Stretching zero-point energy of methyl nitrate

Consider the 7 bonds of methyl nitrate (SMILES CO[N+](=O)[O-]), with the dihedral O–N–O–C near 0°, leaving out all other motion: 1 is N–O (1.196 Å, a = 2.62 Å⁻¹); 2 is N–O (1.411 Å, a = 2.36 Å⁻¹); 3 is C–O (1.427 Å, a = 1.97 Å⁻¹); 4 is N–O (1.206 Å, a = 2.63 Å⁻¹); 5 and 6 are C–H (1.100 Å, a = 1.94 Å⁻¹); 7 is C–H (1.098 Å, a = 1.92 Å⁻¹). With Δrᵢ a bond's extension and aᵢ its Morse parameter, let xᵢ = aᵢΔrᵢ ∈ ℝ, pᵢ = −i∂/∂xᵢ and yᵢ = 1 − exp(−xᵢ). Wilson's kinetic matrix and B3LYP/def2-SVP force constants, rounded and without couplings under 0.4%, give symmetric matrices g and f. In cm⁻¹, H = p·gp + y·fy, with

p·gp = 15.5p₁² + 12.57p₂² + 9.542p₃² + 15.62p₄² + 68.24(p₅² + p₆²) + 66.84p₇² − 5.788p₁p₂ − 10.67p₁p₄ − 3.988p₂p₃ − 6.803p₂p₄ − 3.926(p₃p₅ + p₃p₆) − 2.549p₃p₇ − 3.526p₅p₆ − 3.621(p₅p₇ + p₆p₇),
y·fy = 46240y₁² + 16770y₂² + 32690y₃² + 42900y₄² + 35690(y₅² + y₆²) + 37290y₇² + 9405y₁y₂ + 10410y₁y₄ + 4972y₂y₃ + 8774y₂y₄ − 897.4(y₂y₅ + y₂y₆) − 512.8y₂y₇ − 872.8y₃y₄ + 2399(y₃y₅ + y₃y₆) + 1553y₃y₇ + 419.3(y₄y₅ + y₄y₆) + 345.3y₅y₆.

Bound its lowest eigenvalue E. All claims are about this model, not about experiment.

Bounds, including any figure marked "at least", are rounded outwards (lower ones down, upper ones up); within lower bounds, ε and d·η/2 are rounded up, and the bonds' energies down. The percentages below come from the printed numbers.

Uncoupled, each bond would be a Morse oscillator with energy √(gᵢᵢfᵢᵢ) − gᵢᵢ/4, in all 842.718 + 455.986 + 556.120 + 814.690 + 2·1543.544 + 1562.044 = 7318.646. Since |2gᵢⱼpᵢpⱼ| ≤ ε(gᵢᵢpᵢ² + gⱼⱼpⱼ²) for ε = |gᵢⱼ|/√(gᵢᵢgⱼⱼ), and likewise for f, paying for the cross terms leaves the shares (0.449, 0.366, 0.612, 0.414, 0.87, 0.87, 0.895) of the gᵢᵢ and (0.714, 0.511, 0.786, 0.695, 0.934, 0.934, 0.966) of the fᵢᵢ. So E ≥ 477.6 + 197.4 + 385.89 + 437.48 + 2·1391.93 + 1453 = 5735.23, and with one quantum in bond 2 the next level is at least 6123.14.

Completing a square with any vector field F(x) gives p·gp ≥ div F − F·g⁻¹F. Take F = N(y − η) for a matrix N with diagonal d, so that div F = Σdᵢ(1 − yᵢ), and put η = f⁻¹d/2. What remains is a quadratic form, and

E ≥ tr N − d·η/2 whenever f − Nᵀg⁻¹N ⪰ 0.

For N = diag(645.1, 318.2, 450.8, 608.9, 1487.4, 1487.4, 1511.2) that matrix has the pivots 12200, 6720, 9840, 4390, 2630, 2000, 0.112, and E ≥ 6509 − 51.63. The choice N = √(gf) makes the matrix vanish. Its trace is half the sum of the harmonic frequencies 823.9, 1103.4, 1391.2, 1815.4, 3048.8, 3153.6, 3191.5, which before their rounding is at least 7263.94. It has d = (814.74, 419.16, 548.81, 784.02, 1559.53, 1559.53, 1578.15) and η = (0.00706, 0.00928, 0.00570, 0.00718, 0.0216, 0.0216, 0.0211), whose unrounded values give d·η/2 ≤ 59.58.

From above, take the product of exp(−bᵢ(1 − mᵢ)xᵢ + bᵢyᵢ), with b = (54.62, 36.53, 58.53, 52.41, 22.87, 22.87, 23.62) and means ⟨y⟩ = m = (0.00727, 0.0103, 0.00577, 0.00745, 0.0217, 0.0217, 0.0211). Its energy is 3630.87 (kinetic) + 3630.67 (variances) + 60.68 (m·fm). Ritz's method multiplies it by polynomials in y. Each distance below is to the best opposite bound, 7204.36 or 7204.89, relative to the anharmonic correction 59.58.

method | bound | distance | time
N diagonal | ≥ 6457.37 | 1250% | 30 ms
N on bonds that meet (27 entries) | ≥ 7164.6 | 68% | 30 ms
N full (49 entries) | ≥ 7204.36 | 0.89% | 30 ms
degree 0 (1 function) | ≤ 7322.3 | 198% | 50 ms
degree 2 (36 functions) | ≤ 7215.2 | 18% | 50 ms
degree 4 (330 functions) | ≤ 7206.0 | 2.8% | 60 ms
degree 6 (1716 functions) | ≤ 7205.00 | 1.1% | 100 ms
degree 8 (6435 functions) | ≤ 7204.89 | 0.89% | 300 ms

Temple's inequality cannot start, since 6123.14 is 1080 below the trial energy. So 7204.36 ≤ E ≤ 7204.89 for methyl nitrate, and the uncoupled value is too high by at least 110.

Forcing some entries of N to zero, and maximizing its trace again, shows what the 5 kinds of pair with the largest |NᵢⱼNⱼᵢ| are worth; the loss is the fall in the lower bound. Couplings are relative to the geometric mean of the diagonal, and the correlation of the y's is the Ritz state's.

pairs | bonds | in g | in f | correlation | loss
(1,4) | N–O, N–O | −0.343 | 0.117 | −0.220 | 200
(2,4) | N–O, N–O | −0.243 | 0.164 | −0.197 | 76
(5,7) (6,7) | C–H, C–H | −0.027 | 0 | −0.013 | 59
(2,3) | N–O, C–O | −0.182 | 0.106 | −0.149 | 20
(5,6) | C–H, C–H | −0.026 | 0.005 | −0.015 | 33

For other masses, recalculate the full N, and the Ritz value at degree 8 with b and m adapted to the new g. A deuteron on bond 5 makes g₅₅ = 36.79 and 6795.88 ≤ E ≤ 6796.41. A deuteron on bond 7 makes g₇₇ = 36.03 and 6791.53 ≤ E ≤ 6792.06. In this model deuterium therefore prefers bond 7 (C–H), by at least 3.8 cm⁻¹.

Gaps and ratios use the printed bounds unless stated. Intermediate decimals and uncertified values are each rounded from full precision. The final lower bound is that of the full N, kept to eight decimals.